Seven neutrons in the 0k17/2 shell with an attraction in J = 8 pairs alone: bounds on the lowest I = 5/2 level

Seven neutrons occupy one j = 17/2 orbit, a finite basis of 18 states. In MeV,
H = −n₈,
where n_J counts the pairs of angular momentum J = 0, 2, …, 16. The lowest level thus has as many J = 8 pairs as its quantum numbers permit. Bound E, the lowest of the 24 levels with total spin I = 5/2.

Bounds are rounded outwards (lower ones down, upper ones up), and the certificate's collected terms down. Gaps and percentages come from the printed numbers.

⟨H⟩ depends only on the mean n_J ≥ 0, so minimizing it under any conditions that every state obeys bounds E from below. There are 7·6/2 = 21 pairs, so E ≥ 21·(−1) = −21. Written as a sum over pairs, I² fixes X = 6 n₂ + 20 n₄ + 42 n₆ + 72 n₈ + 110 n₁₀ + 156 n₁₂ + 210 n₁₄ + 272 n₁₆ at I(I + 1) + 7·5·j(j + 1) = 35/4 + 11305/4 = 2835. These sum rules give −14.39, at n₈ ≈ 14.39 and n₁₆ = 6.615.

The square of the rank-k multipole operator (k = 2, …, 17) can't be negative. Recoupled into pairs, it is G_k = 7 + 2 Σ R_k(J) n_J ≥ 0, with R_k(J) = −18{17/2 17/2 J; 17/2 17/2 k} (a 6j symbol). With v particles unpaired (the seniority), the quasi-spin Casimir gives n₀ = (7 − v)(13 − v)/36. The levels divide into 1 with v = 3, 7 with v = 5 and 16 with v = 7, so n₀ ≤ 10/9.

Of these 17 inequalities the minimum violates four. Each step imposes the violated one that raises the bound most. Only the closest runners-up are named, and bounds come from the unrounded minima.
1. G₄ = 7 + (14212 n₀ + 9229 n₂ + 763 n₄ − 5474 n₆ − 5126 n₈ + 935 n₁₀ + 5489 n₁₂ + 440 n₁₄ − 6256 n₁₆)/7106 is −9.20 there. Imposing G₄ ≥ 0 gives E ≥ −11.17, at n₈ ≈ 11.167, n₁₂ ≈ 0.6286 and n₁₄ ≈ 9.204. In its place, G₇ (which was −4.3) would give −11.25, G₁₅ (which was −2.2) would give −12.49 and G₁₄ (which was −2.3) would give −13.32.
2. G₇ ≈ 7 − 2 n₀ − 0.2706 n₂ + 0.8762 n₄ − 0.1587 n₆ − 0.5775 n₈ + 0.556 n₁₀ − 0.1241 n₁₂ − 0.1484 n₁₄ − 0.4522 n₁₆ is −0.893 there. Imposing G₇ ≥ 0 gives E ≥ −10.69, at n₈ ≈ 10.69, n₁₀ ≈ 0.998, n₁₂ ≈ 0.00354 and n₁₄ ≈ 9.31. In its place, G₁₀ (which was −2.1) would give −11.02, G₁₅ (which was −0.15) would give −11.06 and G₂ (which was −1.4) would give −11.09.
3. G₁₀ ≈ 7 + 2 n₀ − 0.7074 n₂ + 0.1316 n₄ + 0.2212 n₆ − 0.3931 n₈ + 0.4317 n₁₀ − 0.3031 n₁₂ − 0.4883 n₁₄ − 0.0354 n₁₆ is −1.32 there. Imposing G₁₀ ≥ 0 gives E ≥ −10.42, at n₈ ≈ 10.419, n₁₀ ≈ 1.411, n₁₂ ≈ 1.614, n₁₄ ≈ 6.087 and n₁₆ ≈ 1.469. In its place, G₂ (which was −1.5) would give −10.52.
4. G₁₄ ≈ 7 + 2 n₀ − 0.7307 n₂ + 0.0619 n₄ + 0.518 n₆ − 0.6431 n₈ − 0.4883 n₁₀ − 0.0918 n₁₂ − 0.0053 n₁₄ − 0.0001 n₁₆ is −0.570 there. Imposing G₁₄ ≥ 0 gives E ≥ −10.29, at n₀ ≈ 0.197, n₄ ≈ 0.0599, n₈ ≈ 10.28, n₁₀ ≈ 1.52, n₁₄ ≈ 8.16 and n₁₆ ≈ 0.781. In its place, G₂ (which was −0.39) would give −10.37.
5. G₁₅ ≈ 7 − 2 n₀ + 0.2848 n₂ + 0.6496 n₄ − 0.6249 n₆ − 0.6388 n₈ − 0.1798 n₁₀ − 0.0196 n₁₂ − 0.0008 n₁₄ − 7×10⁻⁶ n₁₆ is −0.202 there. Imposing G₁₅ ≥ 0 gives E ≥ −10.27, at n₀ ≈ 0.157, n₄ ≈ 0.184, n₈ ≈ 10.26, n₁₀ ≈ 1.32, n₁₂ ≈ 0.455, n₁₄ ≈ 7.57 and n₁₆ ≈ 1.05. In its place, G₂ (which was −0.16) would give −10.28.
Now all 17 hold. For a certificate, subtract the conditions with rounded multipliers, collect terms, and give all 21 pairs the lowest coefficient:
H ≥ H − 0.211 G₄ − 0.36 G₇ − 0.234 G₁₀ − 0.289 G₁₄ − 0.112 G₁₅ − 0.00324 (X − 2835)
≥ 0.7434 − 0.5240 n₀ + 0.1487 n₂ − 0.5244 n₄ − 0.0479 n₆ − 0.5238 n₈ − 0.5241 n₁₀ − 0.5242 n₁₂ − 0.5242 n₁₄ − 0.5245 n₁₆
≥ 0.7434 − 21·0.5245 ≥ −10.28. The unrounded certificate, which isn't printed, proves the stronger −10.27.
Leaving out one group at a time, the linear program falls to −11.09 without the even-rank G_k and to −10.99 without the odd-rank G_k, and can spare seniority.

Trial states in this sector bound E from above. The one of seniority 3, with n_J ≈ 1.11, 0.57, 0.98, 2.25, 2.43, 4.00, 2.73, 3.32, 3.60, gives E ≤ −2.43. One of greatest G₂, with n_J ≈ 0.16, 1.63, 1.84, 2.87, 2.93, 1.72, 2.06, 2.75, 5.03, gives E ≤ −2.93. The best I = 5/2 vector in 1,093 determinants (0.1 s), with n_J ≈ 0.07, 0.33, 1.17, 1.34, 5.50, 3.26, 3.33, 2.50, 3.51, gives E ≤ −5.50. The best vector's excess of 4.78 MeV over −10.28 comes from the certificate's terms (multiplier times value in the unrounded state), led by 0.36·3.85 for G₇ (29%), 0.234·4.24 for G₁₀ (21%), 0.289·2.21 for G₁₄ (13%), 0.4766·1.34 for n₆ (13%) and 0.211·2.75 for G₄ (12%).

For O of the form a†a†a† (T1) or a†a†a (T2), the three-body terms of O†O + OO† ≥ 0 cancel, which leaves 46 matrix conditions on the n_J, of size ≤ 9. Step 5 violates 29, above all T2 at rank 13/2. That one implies −n₀ + 59 n₂ + 94 n₄ + 27 n₆ − 37 n₈ + 34 n₁₀ + 25 n₁₂ − n₁₄ − 8 n₁₆ ≥ 0, where step 5 has −322, and this cut alone gives −8.42. With all 46, a minimum (uncertified) has n_J ≈ 0.17, 0.37, 1.59, 0.58, 6.91, 2.01, 2.93, 2.43, 4.01.
conditions | E ≥ | gap | time
sum rules | −14.39 | 280% | <1 ms
linear program | −10.27 | 150% | 3 ms
+ T1 | −9.75 | 134% | 40 ms
+ T2 | −6.91 | 44% | 90 ms
Gaps to the upper bound are shares of the 3.17 MeV of binding below −2.33, the mean energy of all states. So −6.91 ≤ E ≤ −5.50 MeV, with the lower bound from the T2 row, whose own certificate isn't printed.

Adding ⟨H⟩ ≤ −5.5 and extremizing each n_J encloses its mean in the true lowest state.
J | linear program | + T1, T2
0 | 0.00 to 1.12 | 0.00 to 1.12
2 | 0.00 to 4.58 | 0.00 to 2.04
4 | 0.00 to 5.72 | 0.13 to 3.86
6 | 0.00 to 4.84 | 0.00 to 2.48
8 | 5.50 to 10.27 | 5.50 to 6.91
10 | 0.00 to 8.73 | 0.54 to 5.10
12 | 0.00 to 10.39 | 0.29 to 6.33
14 | 0.00 to 11.11 | 0.29 to 7.91
16 | 0.00 to 7.79 | 0.92 to 5.74
An average state has n₈ = 7/3, so the lowest one has at least 2.3 times as many J = 8 pairs.